Certified correlations of the spin-(2, 1, ½, ½) Heisenberg chain of linear tetramers

Each cell n ∈ ℤ has spins aₙ, bₙ, cₙ and dₙ of lengths 2, 1, ½ and ½ (ħ = 1), and

H = Σₙ [−aₙ·bₙ − cₙ·dₙ + 1.5 bₙ·cₙ + dₙ·aₙ₊₁].

Bound the mean of O = (aₙ·bₙ)², averaged over n, in every ground state, and then other correlations.

Bounds are rounded outwards (lower ones down, upper ones up). Widths come from the printed bounds.

The spectrum of O runs from 1 to 9. A matrix-product state of bond dimension χ = 32 has energy at most U = −4.7592 per cell. A ground state of H is a trial state for H + tΣₙO, so if that operator's energy is at least L(t), then t⟨O⟩ ≥ L(t) − U.

For t = 0.5, that operator is the sum of the translates of

K = −a₂·b₂ − c₂·d₂ + 1.5 b₂·c₂ + (7/12) d₁·a₂ + (5/12) d₂·a₃ + 0.5 (a₂·b₂)².

The lowest sectors of K begin at −2.740 for total spin 3/2, −2.803 for 5/2 and −2.878 for 7/2. So ⟨O⟩ ≥ (−2.878 + 4.7592)/0.5 ≥ 3.762.

For t = −1, take

K = −a₂·b₂ − c₂·d₂ + 1.5 b₂·c₂ + 0.7 d₁·a₂ + 0.3 d₂·a₃ − (a₂·b₂)².

The lowest sectors of K begin at −8.547 for total spin 3/2, −8.620 for 5/2 and −8.702 for 7/2. So ⟨O⟩ ≤ (−8.702 + 4.7592)/(−1) ≤ 3.943.

Averaged over translations, any state's density matrix on the consecutive sites d₁, a₂, b₂, c₂, d₂, a₃, b₃, c₃ (written d₁…c₃) has equal marginals on its first and last four spins. Minimizing the energy over all such matrices, at round values of t picked with hindsight from the optimization below, gives:

t | L(t) | ⟨O⟩
−0.5 | −6.706 | ≤ 3.894
−0.2 | −5.5358 | ≤ 3.883
−0.1 | −5.1482 | ≤ 3.890
0.1 | −4.3770 | ≥ 3.822
0.2 | −3.9939 | ≥ 3.826
0.5 | −2.859 | ≥ 3.800

With t optimized for each side, and shown rounded, the interval closes as follows. Each row rests on separate certificates, which are not printed. Widths are fractions of the operator's spectral range.

best cluster tried of each length, by L(0) | L(0) | best t (lower, upper) | ⟨O⟩ | width | time
a₁…a₂ | −4.829 | 0.644, −1.09 | 3.711 to 3.995 | 3.6% | 0.9 s
d₁…a₃ | −4.786 | 0.457, −0.83 | 3.764 to 3.942 | 2.2% | 0.5 s
d₁…b₃ | −4.7633 | 0.208, −0.26 | 3.820 to 3.891 | 0.89% | 0.9 s
d₁…c₃ | −4.7618 | 0.168, −0.20 | 3.827 to 3.883 | 0.70% | 3 s

Without any U, d₁…c₃ allows 1 to 9; with U = −3.99999 (χ = 1), 3.018 to 4.610; with U = −4.708 (χ = 2), 3.702 to 3.961.

The same method bounds other means. The last two columns, from the density matrix that gives L(0) and from the trial state, are uncertified.

operator | spectral range | proved on d₁…c₃ | width | at L(0) | trial state
aₙ·bₙ | 5 | 1.818 to 1.877 | 1.2% | 1.849 | 1.848
cₙ·dₙ | 1 | 0.150 to 0.181 | 3.1% | 0.166 | 0.162
bₙ·cₙ | 1.5 | −0.889 to −0.849 | 2.7% | −0.870 | −0.870
dₙ·aₙ₊₁ | 2.5 | −1.459 to −1.424 | 1.4% | −1.443 | −1.443
(aₙ·bₙ)² | 8 | 3.827 to 3.883 | 0.70% | 3.856 | 3.855
aₙ·cₙ | 2.5 | −1.022 to −0.928 | 3.8% | −0.976 | −0.974
bₙ·dₙ | 1.5 | −0.420 to −0.343 | 5.1% | −0.383 | −0.373
cₙ·aₙ₊₁ | 2.5 | −0.847 to −0.699 | 5.9% | −0.775 | −0.755
dₙ·bₙ₊₁ | 1.5 | −0.505 to −0.445 | 4.0% | −0.475 | −0.474

These averages over n have consequences. The spins bₙ and cₙ are entangled for at least some n, as −0.849 < −0.5, the limit for separable states. The spins dₙ and aₙ₊₁ are entangled for at least some n, as −1.424 < −1.